Is the CCSD density matrix that of any state? H₂NBO with B–N at 2.4 Å, (6e, 6o)

The model geometry is planar C2v, with these bond lengths in Å: B–O 1.21; B–N 1.39; each N–H 1.01. Angles: O–B–N 180°, H1–N–B 122°. From there B–N is set to 2.4 Å, the pieces moving rigidly. H is the Coulomb Hamiltonian of 6 electrons in the 6 natural orbitals of a ¹A₁ CASSCF/def2-SVP solution, with 8 inner orbitals (6 a₁, 1 b₁, 1 b₂) kept full. This finite model is defined by its integrals in double precision, and its lower bounds say nothing about the continuum.

Orbitals (C2v labels; main atomic weights):
1 (b₁): π(B–O); O 2p 75%, B 2p 24%
2 (b₂): in-plane π(B–O); O 2p 75%, B 2p 24%
3 (a₁): σ(B–N); N 2p 44%, B 2s 26%
4 (a₁): σ*(B–N); N 2p 36%, B 2s 34%
5 (b₂): in-plane π*(B–O); B 2p 67%, O 2p 23%, non-valence 10%
6 (b₁): π*(B–O); B 2p 67%, O 2p 22%, non-valence 10%

The determinant Φ with occupations |222000⟩ lies at −154.8884 hartree. E is H's lowest singlet eigenvalue, in millihartree (mEh) from there, and −E will be called the correlation energy. Which positivity conditions do the CCSD moments break, and does that take the CCSD energy below E?

Energy bounds are rounded outwards (lower ones down, upper ones up), and the Hartree–Fock, MP2, CCSD and CCSD(T) energies towards E. The bounds' gaps, and the percentages that follow, come from the printed numbers.

⟨H⟩ is linear in the one- and two-electron density matrices (the moments), so its minimum under conditions that every state obeys is a lower bound, here certified in interval arithmetic. The minimizing moments are called the optimum. With annihilators a, occupations n = a†a and their total N, ⟨B†B⟩ ≥ 0 for any linear combination B of monomials aa (D), a†a† (Q) or a†a (G). For aaa (T1) or a†aa (T2), the three-electron terms cancel in ⟨B†B + BB†⟩ ≥ 0. The moments are spin-invariant, and obey the sum rules ⟨X(N − 6)⟩ = ⟨XS_z⟩ = 0 for X = 1 or a†a.

Full CI (55 ¹A₁ functions) gives a state Ψ with the leading weights |222000⟩ 0.857, |220200⟩ 0.096, |112011⟩ 0.017, |202020⟩ 0.011, |022002⟩ 0.010, |110211⟩ 0.0019. Ψ proves E ≤ −132.785 and is numerically exact, so a lower bound's gap to that is its own slack. MP2, CCSD (iterated from the CISD amplitudes) and CCSD(T) are floating-point values for the same H, on the restricted Hartree–Fock solution that Φ relaxes to. Its HOMO–LUMO gap is 0.53 hartree. In mEh from Φ, it lies at −0.324, MP2 at −93.275, CCSD at −131.732 and CCSD(T) at −132.457.

The CCSD moments are symmetrized matrix elements between its left (Λ) and right states. They obey the sum rules and give its energy, but since the two states differ, squares need not be positive. Like the optima, they are uncertified. In this selection, n with no arrow counts both spins, and S is an orbital's spin.
rounded mean of | Ψ | CCSD | DQG+T1+T2 | DQG
n₁ | 1.955 | 1.956 | 1.953 | 1.948
n₂ | 1.954 | 1.955 | 1.952 | 1.947
n₃ | 1.795 | 1.794 | 1.795 | 1.788
n₄ | 0.205 | 0.206 | 0.205 | 0.212
n₅ | 0.047 | 0.045 | 0.048 | 0.053
n₆ | 0.046 | 0.044 | 0.047 | 0.052
a†₄↑a†₄↓a₃↓a₃↑ | −0.300 | −0.301 | −0.300 | −0.302
a†₅↑a†₅↓a₂↓a₂↑ | −0.110 | −0.109 | −0.111 | −0.118
a†₆↑a†₆↓a₁↓a₁↑ | −0.108 | −0.107 | −0.110 | −0.116
S₁·S₆ | −0.012 | −0.012 | −0.012 | −0.013
S₂·S₅ | −0.012 | −0.012 | −0.012 | −0.013

An eigenvalue is the least value of a condition's mean square over B with coefficients of norm 1. For the CCSD moments:
condition | eigenvalue | its operator B
D | −0.00019 | 0.62 a₅↓a₅↑ − 0.54 a₄↓a₄↑ + 0.52 a₆↓a₆↑ − 0.18 a₃↓a₃↑ + …
Q | −0.00020 | 0.62 a†₂↑a†₂↓ − 0.54 a†₃↑a†₃↓ + 0.53 a†₁↑a†₁↓ − 0.18 a†₄↑a†₄↓ + …
G | −0.00053 | 0.58 a†₂↑a₅↓ − 0.57 a†₃↑a₄↓ − 0.55 a†₁↑a₆↓ + 0.16 a†₄↑a₃↓ + …
T1 | above −10⁻⁵ | –
T2 | −0.0011 | 0.54 n₄↑a₃↑ + 0.54 n₄↓a₃↑ − 0.44 a†₃↓a₄↓a₄↑ − 0.36 n₃↓a₃↑ + 0.14 n₅↓a₃↑ + …

CCSD violates D, for example on orbitals 2 [in-plane π(B–O)], 5 [in-plane π*(B–O)] and 6 [π*(B–O)]. Take B₁ = a₂↓a₂↑, B₂ = a₅↓a₅↑ and B₃ = a₆↓a₆↑.
rounded mean of | Ψ | CCSD
B₁†B₁ = n₂↑n₂↓ | 0.96662 | 0.96777
B₂†B₂ = n₅↑n₅↓ | 0.01310 | 0.01240
B₃†B₃ = n₆↑n₆↓ | 0.01267 | 0.01197
B₁†B₂ = a†₂↑a†₂↓a₅↓a₅↑ | −0.11014 | −0.10933
B₁†B₃ = a†₂↑a†₂↓a₆↓a₆↑ | −0.01339 | −0.01350
B₂†B₃ = a†₅↑a†₅↓a₆↓a₆↑ | 0.00295 | 0.00303
For B = B₁ + 9B₂ − B₃, the last column gives ⟨B†B⟩ = 0.96777 + 81×0.01240 + 0.01197 − 18×0.10933 + 2×0.01350 − 18×0.00303 = −0.01134, against 0.03155 in Ψ.

CCSD violates Q, for example on orbitals 1 [π(B–O)], 2 [in-plane π(B–O)] and 5 [in-plane π*(B–O)]. Take B₁ = a†₅↑a†₅↓, B₂ = a†₂↑a†₂↓ and B₃ = a†₁↑a†₁↓.
rounded mean of | Ψ | CCSD
B₁†B₁ = (1−n₅↑)(1−n₅↓) = 1 − n₅↑ − n₅↓ + n₅↑n₅↓ | 0.96660 | 0.96775
B₂†B₂ = (1−n₂↑)(1−n₂↓) = 1 − n₂↑ − n₂↓ + n₂↑n₂↓ | 0.01308 | 0.01239
B₃†B₃ = (1−n₁↑)(1−n₁↓) = 1 − n₁↑ − n₁↓ + n₁↑n₁↓ | 0.01267 | 0.01197
B₁†B₂ = a₅↓a₅↑a†₂↑a†₂↓ = a†₂↑a†₂↓a₅↓a₅↑ | −0.11014 | −0.10933
B₁†B₃ = a₅↓a₅↑a†₁↑a†₁↓ = a†₁↑a†₁↓a₅↓a₅↑ | −0.01361 | −0.01373
B₂†B₃ = a₂↓a₂↑a†₁↑a†₁↓ = a†₁↑a†₁↓a₂↓a₂↑ | 0.00294 | 0.00302
For B = B₁ + 9B₂ − B₃, the last column gives ⟨B†B⟩ = 0.96775 + 81×0.01239 + 0.01197 − 18×0.10933 + 2×0.01373 − 18×0.00302 = −0.01153, against 0.03053 in Ψ.

CCSD violates G, for example on orbitals 1 [π(B–O)], 2 [in-plane π(B–O)], 5 [in-plane π*(B–O)] and 6 [π*(B–O)]. Take B₁ = a†₆↑a₂↓, B₂ = a†₅↑a₁↓ and B₃ = a†₂↑a₆↓.
rounded mean of | Ψ | CCSD
B₁†B₁ = n₂↓(1−n₆↑) = n₂↓ − n₂↓n₆↑ | 0.96073 | 0.96167
B₂†B₂ = n₁↓(1−n₅↑) = n₁↓ − n₁↓n₅↑ | 0.96072 | 0.96166
B₃†B₃ = (1−n₂↑)n₆↓ = n₆↓ − n₂↑n₆↓ | 0.00671 | 0.00579
B₁†B₂ = a†₂↓a₆↑a†₅↑a₁↓ = −a†₂↓a†₅↑a₆↑a₁↓ | −0.00204 | −0.00206
B₁†B₃ = a†₂↓a₆↑a†₂↑a₆↓ = −a†₂↑a†₂↓a₆↓a₆↑ | 0.01339 | 0.01350
B₂†B₃ = a†₁↓a₅↑a†₂↑a₆↓ = a†₁↓a†₂↑a₆↓a₅↑ | −0.07564 | −0.07401
For B = B₁ − 4B₂ − 51B₃, the last column gives ⟨B†B⟩ = 0.96167 + 16×0.96166 + 2601×0.00579 + 8×0.00206 − 102×0.01350 − 408×0.07401 = −0.14858, against 1.57438 in Ψ.

The lower bounds L are:
conditions | L | gap over −E | seconds
DQ | −376.889 | 184% | 0.03
DQG | −138.597 | 4.4% | 0.06
DQG+T1 | −134.817 | 1.5% | 0.09
DQG+T1+T2 | −133.385 | 0.45% | 0.3
Each comes with an identity ⟨H⟩ − L = a sum of squares, which holds for any moments that obey the sum rules. Split by condition, the certificates found give, in mEh:
certificate | moments | D | Q | G | T1 | T2 | rounding | ⟨H⟩ − L
DQ | Ψ | 143.334 | 100.769 | – | – | – | 0.001 | 244.104
DQ | CCSD | 139.100 | 106.057 | – | – | – | 0.000 | 245.157
DQG | Ψ | 1.144 | 0.398 | 4.269 | – | – | 0.001 | 5.812
DQG | CCSD | 1.208 | 0.231 | 5.426 | – | – | 0.000 | 6.865
DQG+T1 | Ψ | 0.128 | 0.063 | 1.759 | 0.082 | – | 0.000 | 2.032
DQG+T1 | CCSD | 0.023 | −0.014 | 2.967 | 0.109 | – | 0.000 | 3.085
DQG+T1+T2 | Ψ | 0.004 | 0.002 | 0.387 | 0.000 | 0.206 | 0.001 | 0.600
DQG+T1+T2 | CCSD | −0.015 | −0.009 | 0.962 | 0.000 | 0.715 | 0.000 | 1.653

CCSD is at least 1.053 mEh above E (about 0.79% of −E), although no state has its moments. CCSD(T) is at least 0.328 mEh above E (about 0.25% of −E). MP2 is at least 39.510 mEh above E (about 30% of −E).